Moment hierarchy for a compass–Heisenberg-type model on a 1/4-depleted simple cubic lattice, K = (1, 1), J = 0.3

Spins 1/2 with Pauli matrices σ = (X, Y, Z) sit on an infinite simple cubic lattice with 1/4 of its sites removed. Its 3D cell has three sites (A1, A2, B), and A2(−1,0,0) is A2 shifted by (−1,0,0) cells. Each cell's six bonds form two symmetry classes:
class 1, K₁ = 1: x-bonds A1–A2, A1–A2(−1,0,0), A1–A2(0,−1,0), A1–A2(−1,−1,0) (making sheets)
class 2, K₂ = 1: y-bond A1–B(0,0,1); z-bond A2–B (making three-site paths)
H = Σ K σᵞᵢσᵞⱼ + J Σ σᵢ·σⱼ counts each bond once, with J = 0.3. Here γ is the bond's own axis. Bound the ground-state energy per site, e.

Bounds and proved ranges are rounded outwards (lower ends down, upper ends up). Gaps and percentages come from the printed numbers.

Let k₁, k₂ be the means of ⟨σᵞσᵞ⟩ over each class and c₁, c₂ those of ⟨σ·σ⟩ over each class. Then e = (4/3)k₁ + (2/3)k₂ + 0.4 c₁ + 0.2 c₂. A symmetry that permutes the bonds' axes permutes X, Y and Z with them, by a rotation that includes time reversal if the permutation is odd. One bond is diagonal in Bell states, with levels −1.9, −0.7, 1.3, 1.3. Term by term, e ≥ −2 × 1.9 = −3.8000.

Any state bounds e from above. These repeat a unit along the given cell vectors, perhaps with commuting or disjoint gates on top, so that interval arithmetic can evaluate them on the infinite lattice.
optimized unit | repeated by | e ≤
six unentangled spins | (1,1,2) (1,0,0) (0,1,0) | −1.9333
six spins with 12 commuting gates exp(−iθSᶻSᶻ), one a bond, in local axes | (1,1,2) (1,0,0) (0,1,0) | −2.1089
one 12-site cluster | (1,1,0) (1,−1,0) (0,1,2) | −2.0616
one 12-site cluster joined by three 4-site gates | (1,1,0) (1,−1,0) (0,1,2) | −2.1098

The matrix ⟨P†Q⟩ over any list of operators is positive semidefinite in every state. A ground state averaged over symmetries keeps its energy, so entries can be equated under translations and 16 point operations, and many vanish or coincide by spin symmetries and time reversal. Optimizing over the remaining entries, or moments, is a semidefinite program, whose dual certificate is verified in interval arithmetic. Lists are centred on A1 and B, with 1 included, and reach is the sum of an operator's sites' distances from the centre, in bonds. For example, with A1, A2, B(0,0,1), A2(−1,0,0) as sites 0 to 3, the matrix's real part includes
P \ Q | X₀ | X₁ | X₂ | iZ₀Y₂ | iZ₀Y₃
X₀ | 1 | k₁ | ⟨X₀X₂⟩ | k₂ | ⟨Y₀Y₃⟩
X₁ | k₁ | 1 | ⟨X₁X₂⟩ | 0 | 0
X₂ | ⟨X₀X₂⟩ | ⟨X₁X₂⟩ | 1 | −⟨Z₀Z₂⟩ | 0
iZ₀Y₂ | k₂ | 0 | −⟨Z₀Z₂⟩ | 1 | ⟨Y₂Y₃⟩
iZ₀Y₃ | ⟨Y₀Y₃⟩ | 0 | 0 | ⟨Y₂Y₃⟩ | 1

rung | operators added (how many at each centre) | moments | e ≥ | relative gap to −2.1098 | uncertified k₁, k₂, c₁, c₂ | seconds
1 | X, Y, Z to reach 1 (18+9); H's own bond strings to reach 1 (15+6) | 16 | −2.2745 | 7.8% | −0.84, −0.47, −1.20, −1.82 | <0.1
2 | X, Y, Z to reach 2 (57+33); H's own bond strings to reach 3 (66+30) | 242 | −2.2745 | 7.8% | −0.84, −0.47, −1.20, −1.82 | 0.2
3 | other Pauli strings on bonds to reach 1 (30+12) | 242 | −2.1634 | 2.5% | −0.87, −0.35, −1.11, −1.61 | 0.2
4 | products of spins two steps apart to reach 2 (207+81) | 963 | −2.1453 | 1.7% | −0.87, −0.34, −1.08, −1.60 | 2
5 | three-spin products to reach 2 (270+27) | 963 | −2.1302 | 0.97% | −0.88, −0.32, −1.06, −1.57 | 2
6 | H's own bond strings to reach 5 (174+126); other Pauli strings on bonds to reach 3 (132+60); three-spin products to reach 4 (837+243) | 3967 | −2.1186 | 0.42% | −0.90, −0.29, −1.06, −1.52 | 42
Three-spin products live on connected triples.

Starting from rung 5's −2.1302, each group of operators is either dropped or extended by one shell, and the extensions' gains were used to choose rung 6:
operators | e ≥ if dropped | next reach (how many) | moments | e ≥ if extended
X, Y, Z | −2.1302 | 3 (141+105) | 1770 | −2.1280
H's own bond strings | −2.1339 | 5 (174+126) | 2213 | −2.1224
other Pauli strings on bonds | −2.1302 | 3 (132+60) | 1560 | −2.1257
products of spins two steps apart | −2.1407 | not run | – | –
three-spin products | −2.1453 | 3 (729+243) | 1560 | −2.1194
Dropping three-spin products costs most, 0.0151 or 74% of that rung's gap. Of the extensions that were run, that of three-spin products gains most, 0.0108 or 53% of that rung's gap. Adding other Pauli strings on bonds gained 0.1111 at first, but none of that is lost by dropping them now.

Rung 6 raises the −3.8000 found by hand to −2.1186, with a separate certificate that isn't printed. So −2.1186 ≤ e ≤ −2.1098, which is 0.1765 to 0.1853 below the unentangled state's −1.9333. Diagonalizing 12 sites with periods (2,0,0) (1,0,1) (0,2,0) gives an uncertified −1.8800, which the upper bound rules out for the infinite lattice. Minimizing and maximizing a mean under rung 5 and e ≤ −2.1098 bounds it too.
symmetry-averaged mean | rung 6, uncertified | best trial state | proved range
k₁ | −0.898 | −0.908 | −0.947 to −0.796
k₂ | −0.292 | −0.278 | −0.431 to −0.207
c₁ | −1.055 | −1.030 | not run
c₂ | −1.523 | −1.507 | −1.739 to −1.368

At other values of J, rung 5 and a state with commuting gates, its repeating unit and angles chosen afresh for each row, give these bounds, beside the rung's uncertified means:
J | e ≥ | e ≤ | relative gap | k₁ | k₂ | c₁ | c₂
−0.3 | −1.3100 | −1.2807 | 2.3% | −0.80 | −0.38 | −0.46 | 0.87
−0.1 | −1.3663 | −1.3581 | 0.60% | −0.91 | −0.29 | −0.83 | 0.94
0.1 | −1.6492 | −1.6401 | 0.55% | −0.92 | −0.29 | −0.99 | −1.52
0.5 | −2.6312 | −2.5905 | 1.6% | −0.85 | −0.35 | −1.11 | −1.60
0.7 | −3.1449 | −3.0790 | 2.1% | −0.81 | −0.37 | −1.13 | −1.62
1.1 | −4.1964 | −4.0668 | 3.2% | −0.75 | −0.41 | −1.16 | −1.66